Is there a gap in a qutrit chain with the moves 010 ↔ 210 and 011 ↔ 122 ↔ 221?

Each site of an infinite chain has the states |0⟩, |1⟩, |2⟩, and H = Σhᵢ, where hᵢ acts on 3 consecutive sites as P₁ + P₂ + P₃, with orthogonal projectors on
P₁: |010⟩ + |210⟩
P₂: |011⟩ − |122⟩ + |221⟩
P₃: |200⟩
Bound Δ, the infimum of the positive spectrum over all finite defects and domain walls between zero-energy states.

All bounds are rounded outwards (lower ones down, upper ones up). The percentage after “at least” comes from the printed bounds, and is rounded down.

Up to period 3, the repeating patterns on which no term acts are 0, 1, 2, 02, 12, 012, 022 and 112.

Upper bounds. H maps a finite defect in such patterns only to other shapes and positions of it, and any positive level among these is at least Δ. A search of hundreds of defects for low levels gave these examples:
- …222 001 000… and …222 021 000… form a closed class, which stays in place. On it 2H = [[3,1], [1,1]]. Here the lowest level is (2 − √2)/2 ≤ 0.2929.
- …2020 1 000…, …0202 21 000…, …2020 011 000… and …2020 122 000… form a closed class, which stays in place. On it 6H = [[3,3,0,0], [3,5,2,−2], [0,2,8,−2], [0,−2,−2,8]]. Here the lowest level is (6 − √30)/6 ≤ 0.08713.
- …2020 111 000… belongs to a closed class of 17 shapes, which stays in place. Here there are 2 zero modes, and the next level is at most 0.05107.
- …0202 211 000… reaches more than 1000 shapes. Keeping 3, 10, 40, 200, 1000 of them, always adding the narrowest neighbour (widths up to 4, 5, 6, 7, 9), and minimizing ⟨H²⟩/⟨H⟩, which ignores zero modes, gives Δ ≤ 0.285, 0.105, 0.0559, 0.0558, 0.0417.

On 4 sites, h₁+h₂ splits the strings on which it acts into connected classes:
0010 0210 (and 4 more with this spectrum): [[1,1], [1,1]]/2, eigenvalues 0, 1
0011 0122 0221 (and 2 more with this spectrum): [[1,−1,1], [−1,1,−1], [1,−1,1]]/3, eigenvalues 0 (×2), 1
0110 1220 2010 2210: [[2,−2,0,2], [−2,2,0,−2], [0,0,3,3], [2,−2,3,5]]/6, characteristic polynomial x²(6x² − 12x + 5), eigenvalues 0 (×2), (6 − √6)/6, (6 + √6)/6
0111 1011 1122 1221 2211: [[1,0,0,−1,1], [0,1,−1,1,0], [0,−1,1,−1,0], [−1,1,−1,2,−1], [1,0,0,−1,1]]/3, eigenvalues 0 (×3), 2/3, 4/3
0200 (and 5 more with this spectrum): 1

On 5 sites, h₁+h₂+h₃ has these lowest classes:
the 14 strings connected to 00111: eigenvalues 0 (×7), 0.273, 0.558, 0.770, 1, …
01010 01210 21010 21210 (and 1 more with this spectrum): [[2,1,1,0], [1,1,0,0], [1,0,2,1], [0,0,1,1]]/2, characteristic polynomial x(x − 1)(2x² − 4x + 1), eigenvalues 0, (2 − √2)/2, 1, (2 + √2)/2
01110 10110 11220 12010 12210 22110: [[2,0,0,0,−2,2], [0,2,−2,0,2,0], [0,−2,2,0,−2,0], [0,0,0,3,3,0], [−2,2,−2,3,7,−2], [2,0,0,0,−2,2]]/6, characteristic polynomial x³(3x − 2)(3x² − 7x + 3), eigenvalues 0 (×3), (7 − √13)/6, 2/3, (7 + √13)/6
01111 10111 11011 11122 11221 12211 22111: [[1,0,0,0,0,−1,1], [0,1,0,0,−1,1,0], [0,0,1,−1,1,0,0], [0,0,−1,1,−1,0,0], [0,−1,1,−1,2,−1,0], [−1,1,0,0,−1,2,−1], [1,0,0,0,0,−1,1]]/3, characteristic polynomial x⁴(x − 1)(9x² − 18x + 7), eigenvalues 0 (×4), (3 − √2)/3, 1, (3 + √2)/3
20010 20210: [[3,1], [1,1]]/2, characteristic polynomial 2x² − 4x + 1, eigenvalues (2 − √2)/2, (2 + √2)/2
20011 20122 20221: [[4,−1,1], [−1,1,−1], [1,−1,1]]/3, characteristic polynomial x(3x² − 6x + 2), eigenvalues 0, (3 − √3)/3, (3 + √3)/3

Lower bounds. Let εₘ be the least nonzero level of m consecutive terms with open ends. Terms more than 2 apart commute, so their products are ≥ 0, and ‖h‖ ≤ 1. Squaring the block and adding its translates, as Knabe did, then gives Δ ≥ (mεₘ − 2²)/(m − 2), which no length below makes positive. A semidefinite program also looks for a γ for which H² − γH splits into positive m-term pieces and positive distant products, so Δ ≥ γ.
m | largest matrix | εₘ ≥ | in the class of | unknowns in the program | γ | seconds
3 | 14 | 0.2726 | 00111 | 20 | fails (≈ −0.41) | 0.05
4 | 44 | 0.1837 | 001111 | 122 | fails (≈ −0.41) | 0.1
5 | 174 | 0.0723 | 0011100 | 828 | fails (≈ −0.10) | 0.9

So Δ ≤ 0.0417, and none of these lower bounds is positive. The level ε₅ exceeds Δ by at least 73%.